Stacking of close-packed layers, with J₁, J₂, J₃, J₄, J₅ and K

An infinite stack of close-packed layers has each layer in position A, B or C, unlike the one below. Let σᵢ = +1 if the step to layer i is A→B, B→C or C→A, and −1 otherwise. The energy is the sum over i of w = −J₁σᵢ₋₁σᵢ − J₂σᵢ₋₂σᵢ − J₃σᵢ₋₃σᵢ − J₄σᵢ₋₄σᵢ − J₅σᵢ₋₅σᵢ − Kσᵢ₋₅σᵢ₋₄σᵢ₋₁σᵢ. Bound the least energy per layer, E₀, over all sequences, for (J₁, J₂, J₃, J₄, J₅, K) = (3, 8, −1, −5, −5, −6), (−2, −2, −1, −1, −1, −2) and (−1, 1, −1, −2, 1, −2).

Call a layer h if its two neighbours have the same position, and c otherwise. Then σ changes sign exactly at the h layers, so the letters fix every term. A sequence is a walk v → v′ on 16 states, the last four symbols, and w(x) is the cost of appending x. For any function u, u(v′) − u(v) telescopes, so E₀ ≥ min [w + u(v′) − u(v)] over all steps. Any cycle's mean cost is an upper bound, and the best u reaches the minimum mean cycle.

For (3, 8, −1, −5, −5, −6), no step is cheaper than appending h to cchh, so E₀ ≥ 3 − 8 − 1 − 5 − 5 − 6 = −22. Howard's policy iteration chooses one step p from each state, at first the cheapest. It keeps the best cycle, reroutes the states that miss it, and solves u(v) = w − (cycle mean) + u(v′) along p. The next round takes the steps of least w + u(v′). The table gives each round's p, after rerouting, and its u.

v | w(c) | w(h) | p₁ | u₁ | p₂ | u₂ | p₃ | u₃
cccc | 6 | −6 | h | 0 | h | 0 | h | 0
ccch | 0 | 0 | c | −22/5 | c | −22/5 | h | −34/7
cchc | −16 | 16 | c | −74/5 | c | −74/5 | c | −94/7
cchh | 22 | −22 | h | −58/5 | h | −18 | h | −110/7
chcc | −14 | 14 | c | −46/5 | c | −46/5 | c | −58/7
chch | 20 | −20 | h | −6/5 | h | −6/5 | h | −20/7
chhc | 4 | −4 | h | −2 | h | −2 | h | 2/7
chhh | 2 | −2 | h | 0 | c | −32/5 | c | −32/7
hccc | −16 | 16 | c | −28/5 | c | −28/5 | c | −36/7
hcch | −2 | 2 | c | −32/5 | c | −32/5 | c | −32/7
hchc | −18 | 18 | c | −84/5 | c | −84/5 | c | −108/7
hchh | 0 | 0 | c | 42/5 | c | 42/5 | h | 44/7
hhcc | −16 | 16 | c | −56/5 | c | −56/5 | c | −72/7
hhch | −2 | 2 | c | −42/5 | c | −42/5 | c | −46/7
hhhc | −18 | 18 | c | −94/5 | c | −94/5 | c | −122/7
hhhh | 0 | 0 | c | −42/5 | c | −42/5 | c | −46/7

Gaps are relative to the full range of the energy per layer, from the minimum to the maximum mean cycle, 209/7.
Round 1: repeating (hcccc) = 10H gives E₀ ≤ −52/5. The worst step, chhh → hhhc, gives E₀ ≥ 2 − 94/5 = −84/5, a gap of 21%.
Round 2: repeating (hcccc) = 10H gives E₀ ≤ −52/5. The worst step, hchh → chhh, gives E₀ ≥ −32/5 − 42/5 = −74/5, a gap of 15%.
Round 3: repeating (hhhcccc) = 14H gives E₀ ≤ −76/7. Take u = u₃. Then no excess Δ = w + u(v′) − u(v) + 76/7 is negative:

v | u | Δ(c) | Δ(h)
cccc | 0 | 118/7 | 0
ccch | −34/7 | 16/7 | 0
cchc | −94/7 | 0 | 262/7
cchh | −110/7 | 342/7 | 0
chcc | −58/7 | 0 | 200/7
chch | −20/7 | 128/7 | 0
chhc | 2/7 | 30/7 | 0
chhh | −32/7 | 0 | 48/7
hccc | −36/7 | 0 | 190/7
hcch | −32/7 | 0 | 12/7
hchc | −108/7 | 0 | 290/7
hchh | 44/7 | 34/7 | 0
hhcc | −72/7 | 0 | 228/7
hhch | −46/7 | 0 | 180/7
hhhc | −122/7 | 0 | 278/7
hhhh | −46/7 | 0 | 76/7

Δ vanishes along chhh → hhhc → hhcc → hccc → cccc → ccch → cchh → chhh, which repeats (cccchhh), the polytype 14H with layers ABCABCBCBACBAB, so E₀ = (J₄ + 3J₅ + 5K − J₁ − 3J₂ − J₃)/7 = −76/7. No other cycle ties. A cheapest fault, …(cccchhh) cccchcccchhh (cccchhh)…, pays 16/7 on ccch → cchc. Now vary J₄ alone. As E₀ is concave, certificates at the crossings and limits (not shown) prove the whole table.

a ground state | E₀ | range
(ccch) = 8H | (3 + 2J₄)/2 | J₄ ≤ −89/4
(cccch) = 10H | (3J₄ − 37)/5 | −89/4 ≤ J₄ ≤ −6
(cccchhh) = 14H | (J₄ − 71)/7 | −6 ≤ J₄ ≤ 1
(cccchhhh) = 24R | −10 | 1 ≤ J₄ ≤ 5
(h) = 2H | −5 − J₄ | J₄ ≥ 5

For (−2, −2, −1, −1, −1, −2), no step is cheaper than appending h to cccc, so E₀ ≥ −2 − 2 − 1 − 1 − 1 − 2 = −9.

v | w(c) | w(h) | p₁ | u₁
cccc | 9 | −9 | h | −4
ccch | −1 | 1 | c | 2
cchc | 3 | −3 | h | 0
cchh | 5 | −5 | h | 6
chcc | 5 | −5 | h | −2
chch | 3 | −3 | h | 0
chhc | 7 | −7 | h | −2
chhh | 1 | −1 | h | 8
hccc | 3 | −3 | h | 2
hcch | −3 | 3 | c | 0
hchc | 1 | −1 | h | 2
hchh | −1 | 1 | c | 0
hhcc | 3 | −3 | h | 0
hhch | −3 | 3 | c | 2
hhhc | 1 | −1 | h | 4
hhhh | −1 | 1 | c | 6

Round 1: repeating (hchch) = 10H gives E₀ ≤ −3. Take u = u₁. Then no excess Δ = w + u(v′) − u(v) + 3 is negative:

v | u | Δ(c) | Δ(h)
cccc | −4 | 12 | 0
ccch | 2 | 0 | 8
cchc | 0 | 4 | 0
cchh | 6 | 0 | 0
chcc | −2 | 12 | 0
chch | 0 | 8 | 0
chhc | −2 | 12 | 0
chhh | 8 | 0 | 0
hccc | 2 | 0 | 0
hcch | 0 | 0 | 12
hchc | 2 | 0 | 0
hchh | 0 | 0 | 12
hhcc | 0 | 8 | 0
hhch | 2 | 0 | 4
hhhc | 4 | 0 | 0
hhhh | 6 | 0 | 4

Δ vanishes along hchh → chhc → hhch → hchc → chch → hchh, which repeats (chchh), the polytype 10H with layers ABCBABACAB, so E₀ = (J₁ + 3J₂ − 3J₃ − J₄ + 5J₅ + 3K)/5 = −3. Other cycles, such as (cchchhch) = 8H, have no excess either. In all, 9 steps on 8 states lie on such cycles. The largest eigenvalue of their adjacency matrix is the root 1.1148 of x⁸ − x³ − 1, whose logarithm, 0.109, is the residual entropy per layer. Now vary J₄ alone.

a ground state | E₀ | range
(ccch) = 8H | 2 + J₄ | J₄ ≤ −5
(cchchhch) = 8H | −3 | −5 ≤ J₄ ≤ −1
(chchh) = 10H | (−16 − J₄)/5 | −1 ≤ J₄ ≤ 4
(h) = 2H | −J₄ | J₄ ≥ 4

For (−1, 1, −1, −2, 1, −2), no step is cheaper than appending h to cchh, so E₀ ≥ −1 − 1 − 1 − 2 + 1 − 2 = −6.

v | w(c) | w(h) | p₁ | u₁
cccc | 4 | −4 | h | −8/7
ccch | 2 | −2 | h | 0
cchc | 0 | 0 | h | 20/7
cchh | 6 | −6 | h | −6/7
chcc | 2 | −2 | h | 18/7
chch | 4 | −4 | h | 0
chhc | 2 | −2 | h | 20/7
chhh | 4 | −4 | h | 16/7
hccc | 2 | −2 | h | 6/7
hcch | −4 | 4 | c | 12/7
hchc | −6 | 6 | c | −4/7
hchh | 4 | −4 | h | 8/7
hhcc | −4 | 4 | c | −2/7
hhch | 2 | −2 | h | 2
hhhc | 0 | 0 | c | 18/7
hhhh | −2 | 2 | c | 24/7

Round 1: repeating (hhhccch) = 7H gives E₀ ≤ −20/7. Take u = u₁. Then no excess Δ = w + u(v′) − u(v) + 20/7 is negative:

v | u | Δ(c) | Δ(h)
cccc | −8/7 | 48/7 | 0
ccch | 0 | 54/7 | 0
cchc | 20/7 | 18/7 | 0
cchh | −6/7 | 88/7 | 0
chcc | 18/7 | 22/7 | 0
chch | 0 | 44/7 | 0
chhc | 20/7 | 12/7 | 0
chhh | 16/7 | 50/7 | 0
hccc | 6/7 | 20/7 | 0
hcch | 12/7 | 0 | 30/7
hchc | −4/7 | 0 | 66/7
hchh | 8/7 | 60/7 | 0
hhcc | −2/7 | 0 | 62/7
hhch | 2 | 16/7 | 0
hhhc | 18/7 | 0 | 16/7
hhhh | 24/7 | 0 | 34/7

Δ vanishes along hhhh → hhhc → hhcc → hccc → ccch → cchh → chhh → hhhh, which repeats (ccchhhh), the polytype 7H with layers ABCABAB, so E₀ = (J₁ − 3J₂ + J₃ + J₄ − 3J₅ + 5K)/7 = −20/7. No other cycle ties. A cheapest fault, …(ccchhhh) chhhh (ccchhhh)…, pays 16/7 on hhhc → hhch. Now vary J₅ alone.

a ground state | E₀ | range
(cccch) = 10H | (5J₅ − 3)/5 | J₅ ≤ −11/5
(cccchhh) = 14H | (3J₅ − 13)/7 | −11/5 ≤ J₅ ≤ −3/2
(cccchhhh) = 24R | −5/2 | −3/2 ≤ J₅ ≤ 1/6
(ccchhhh) = 7H | (−17 − 3J₅)/7 | 1/6 ≤ J₅ ≤ 9/5
(chhhh) = 15R | (−7 − 5J₅)/5 | J₅ ≥ 9/5